Frustrating spins 1 on a pair of butterflies linked at the bodies

All 8 sites have spin s = 1. H = Σ J Sᵢ·Sⱼ over 12 bonds:
J = 2 on 1–3, 1–4, 2–3, 2–4, 6–7, 6–8
J = 1 on 1–5, 5–6
J = x on 1–2, 2–6, 5–7, 5–8
As x rises from 0, bound the first point x* at which the ground state's total spin changes.

Bounds are rounded outwards (lower ones down, upper ones up), and the intercepts and slopes of the states' lines are rounded up. Percentages come from the printed bounds.

Write H = A + xB. For x ≤ 0, Lieb–Mattis applies to the sublattices {1,2,6} and {3,4,5,7,8}, of spins 3×1 = 3 and 5×1 = 5, so S = 2. Let E be the lowest energy with S = 2, and F that of the other 8 sectors. Certified diagonalization (<0.1 s) gives, at x = 0:
S | multiplets | energy ≥ | slope ⟨B⟩ ≤
0 | 91 | −17.699 | −1.742
1 | 232 | −18.388 | 0.550
2 | 280 | −19.282 | 3.125
3 | 238 | −16.841 | 2.840
4 | 154 | −12.534 | 2.957
5 | 76 | −7.546 | 3.205
The 3 sectors left out have energy ≥ −1.220.

Split B into solvable pieces, with S(…) summing spins:
  S₂·S(1,6) ≥ −1×(2 + 1) = −3
  S₅·S(7,8) ≥ −1×(2 + 1) = −3
So B ≥ −3 − 3 = −6. By Weyl, F ≥ −18.388 − 6x while E's state at x = 0 gives E ≤ −19.281 + 3.125x, so x* ≥ 0.893/9.125 ≥ 0.0978.

E and F are concave, so they lie above their chords and below their states' lines ⟨A⟩ + x⟨B⟩. The spin holds while one of E's lines is under F's chords, and has changed once one of F's lines is under E's chords. A coarse scan first finds the spin changed at x = 0.5, so start there.
x = 0.5: E ≥ −17.882 with line −19.034 + 2.306x, and F ≥ −18.706 (S = 0) with line −17.583 − 2.243x.
  −19.281 + 3.125x minus F's chord is −0.893 at 0 and 0.9875 at 0.5, so x* ≥ 0.5×0.893/1.8805 ≥ 0.237.
  −17.583 − 2.243x minus E's chord is 1.699 at 0 and −0.8225 at 0.5, so x* ≤ 0.5×1.699/2.5215 ≤ 0.337.
x = 0.3: E ≥ −18.393 with line −19.22 + 2.761x, and F ≥ −18.354 (S = 1) with line −18.276 − 0.254x.
  [0, 0.3] is safe: at worst, at 0.3, −18.391 < −18.354.
  −19.22 + 2.761x minus F's chord is −0.0377 at 0.3 and 0.8665 at 0.5, so x* ≥ 0.3 + 0.2×0.0377/0.9042 ≥ 0.3083.
  −18.276 − 0.254x minus E's chord is 0.0408 at 0.3 and −0.521 at 0.5, so x* ≤ 0.3 + 0.2×0.0408/0.5618 ≤ 0.3146.
x = 0.318: E ≥ −18.3433 with line −19.2111 + 2.7292x, and F ≥ −18.3581 (S = 1) with line −18.2647 − 0.2934x.
  −19.2111 + 2.7292x minus F's chord is −0.03834 at 0.3 and 0.0148856 at 0.318, so x* ≥ 0.3 + 0.018×0.03834/0.0532256 ≥ 0.3129.
  −18.2647 − 0.2934x minus E's chord is 0.04028 at 0.3 and −0.0147012 at 0.318, so x* ≤ 0.3 + 0.018×0.04028/0.0549812 ≤ 0.3132.

So 0.3129 ≤ x* ≤ 0.3132. The width is 0.096% of the lower end, and Weyl's bound reached 31% of that end. To first order in x, S = 0 would cross at (−17.699 + 19.282)/(3.125 + 1.742) ≈ 0.325. Classical spins start to cant near 0.253. Further diagonalization finds a ground state with S = 1 at x = 0.314; S = 0 at x = 0.5, 1, 1.5, 2 and 3; S = 1 at x = 5; S = 2 at x = 10.